Pairing of 31 active spin-½ fermions in an evenly spaced ladder of 10-fold levels: quasi-spin bounds

The model keeps four levels at ε = 0, 1, 2, 3 (in model units), with room for 5, 5, 5, 5 time-reversed pairs. Of the 31 spin-½ fermions, one in level 4 stays unpaired (seniority 1), and its fixed energy 3 is left out. With p_j pairs in level j, and S₊ = Σ S_j₊ creating a pair in any state,
H = 2 p₂ + 4 p₃ + 6 p₄ − G S₊S₋, G = 0.4.
Bound the lowest energy E in this sector.

Bounds are rounded outwards (lower ones down, upper ones up), and the terms that go into them to the safe side. Gaps come from the printed numbers, unless stated otherwise.

Blocking leaves Ω = 5, 5, 5, 4 places for 15 pairs. The levels are quasi-spins 5/2, 5/2, 5/2, 2, with S_j₊S_j₋ = p_j(Ω_j − p_j + 1). The Fermi sea p = (5, 5, 5, 0) gives E ≤ 30 − 0.4·(5·1 + 5·1 + 5·1) = 24. The total quasi-spin is ≤ 19/2, so its Casimir gives S₊S₋ ≤ 15·5 = 75 and E ≥ 30 − 0.4·75 = 0. The state φ that attains 75 fills each level to 15/19, and has energy (15/19)·54 − 30 ≤ 12.64.

Hole pairs as bosons. The full levels have Σ 2ε_jΩ_j = 54, and S₊S₋ = S₋S₊ + 11. Since Ω_j − p_j ≥ S_j₋S_j₊/Ω_j, Cauchy–Schwarz shows that each of the 4 missing pairs takes away at most z, for any z > 6 with G Σ Ω_j/(z − 2ε_j) ≤ 1. At z = 11.068 that sum is 0.4·(5/11.068 + 5/9.068 + 5/7.068 + 4/5.068) < 1, so E ≥ 54 − 4.4 − 4·11.068 ≥ 5.32.

Schur complement. The state φ draws 15 of 19 places without replacement, so its energy variance is (15·4/18)·[244/19 − (54/19)²] ≤ 15.882. Orthogonal to φ the quasi-spin is ≤ 17/2, so S₊S₋ ≤ 14·4 and H ≥ 30 − 0.4·56 = 7.6. With φ's energy rounded down, the lower root of (12.631 − E)(7.6 − E) = 15.882 gives E ≥ 5.40.

Two-level pieces. Write H as a sum of three pieces, each with one step of the spectrum and a share of G, so that E is at least the sum of their minima. With q pairs above level k, a piece is tridiagonal in q, for two quasi-spins that Perron–Frobenius makes maximal.
k | piece | quasi-spins | q | lowest ≥
1 | 2 q − 0.088 S₊S₋ | 5/2, 7 | 10 to 14 | 14.484
2 | 2 q − 0.152 S₊S₋ | 5, 9/2 | 5 to 9 | 1.689
3 | 2 q − 0.16 S₊S₋ | 15/2, 2 | 0 to 4 | −6.589
Piece 1 has diagonal (15.16, 17.424, 20.04, 23.008, 26.328) and off-diagonal −0.088·(√220, √288, √234, √112). Shifted by −14.484, its pivots are 0.676, 0.420, 0.243, 1.06, 11 > 0.
Piece 2 has diagonal (4.68, 5.616, 7.16, 9.312, 12.072) and off-diagonal −0.152·(√240, √378, √384, √252). Shifted by −1.689, its pivots are 2.99, 2.07, 1.26, 0.573, 0.21 > 0.
Piece 3 has diagonal (−2.4, −3.12, −3.2, −2.64, −1.44) and off-diagonal −0.16·(√60, √168, √234, √192). Shifted by 6.589, its pivots are 4.19, 3.10, 2.00, 0.958, 0.017 > 0.
Summing all three, E ≥ 9.58.

Barta. No off-diagonal element of H is positive, so E is at least the least local energy Hψ/ψ of any ψ > 0. With the amplitude Π x_j^p_j on each placement of the 15 pairs, Hψ/ψ = Σ 2ε_j p_j − G[15 + (Σ p_j/x_j)(Σ (Ω_j − p_j) x_j)]. For x = 1, 0.819, 0.639, 0.458, the five lowest of the 35 fillings p and the highest are
(5, 5, 1, 4): 38 − 0.4·(15 + 21.4036·2.556) ≥ 10.116
(5, 5, 5, 0): 30 − 0.4·(15 + 18.9298·1.832) ≥ 10.128
(1, 5, 5, 4): 54 − 0.4·(15 + 23.6634·4) ≥ 10.138
(5, 1, 5, 4): 46 − 0.4·(15 + 22.7794·3.276) ≥ 10.149
(2, 4, 5, 4): 52 − 0.4·(15 + 23.4424·3.819) ≥ 10.189
(3, 5, 5, 2): 42 − 0.4·(15 + 21.2966·2.916) ≥ 11.159
So E ≥ 10.116.

The projected BCS state (S₁₊ + 0.8 S₂₊ + 0.62 S₃₊ + 0.45 S₄₊)¹⁵|blocked⟩/15! has a squared norm of about 0.172, the t¹⁵ coefficient of (1 + t)⁵ (1 + 0.64 t)⁵ (1 + 0.3844 t)⁵ (1 + 0.2025 t)⁴. It has ⟨p⟩ ≈ 4.49, 4.23, 3.81, 2.47 and, from unrounded values, Σ 2ε_j⟨p_j⟩ ≤ 38.52637 and ⟨S₊S₋⟩ ≥ 69.93069, so E ≤ 38.52637 − 0.4·69.93069 ≤ 10.5541. Barta's least and greatest local energies Hψ/ψ for a converged ψ > 0 (35 components, 10 ms) give 10.5523 ≤ E ≤ 10.5524, with ⟨p⟩ ≈ 4.49, 4.24, 3.80, 2.47. That upper bound is a gain of 13.4476 on the sea, of which this projected state misses 0.013%.

The column G = 0.4 gives the gap from each lower bound above to 10.5524, as a share of that gain. The other two use their own gains, and retuned, unrounded bounds.
method | G = 0.1 | G = 0.4 | G = 1.6 | time
Casimir | 1378% | 78% | 14% | <1 ms
bosons | 227% | 39% | 8.9% | 60 ms
Schur | 1235% | 38% | 0.39% | <1 ms
two-level pieces | 161% | 7.2% | 0.33% | 20 ms
Barta | 134% | 3.2% | 0.13% | 10 ms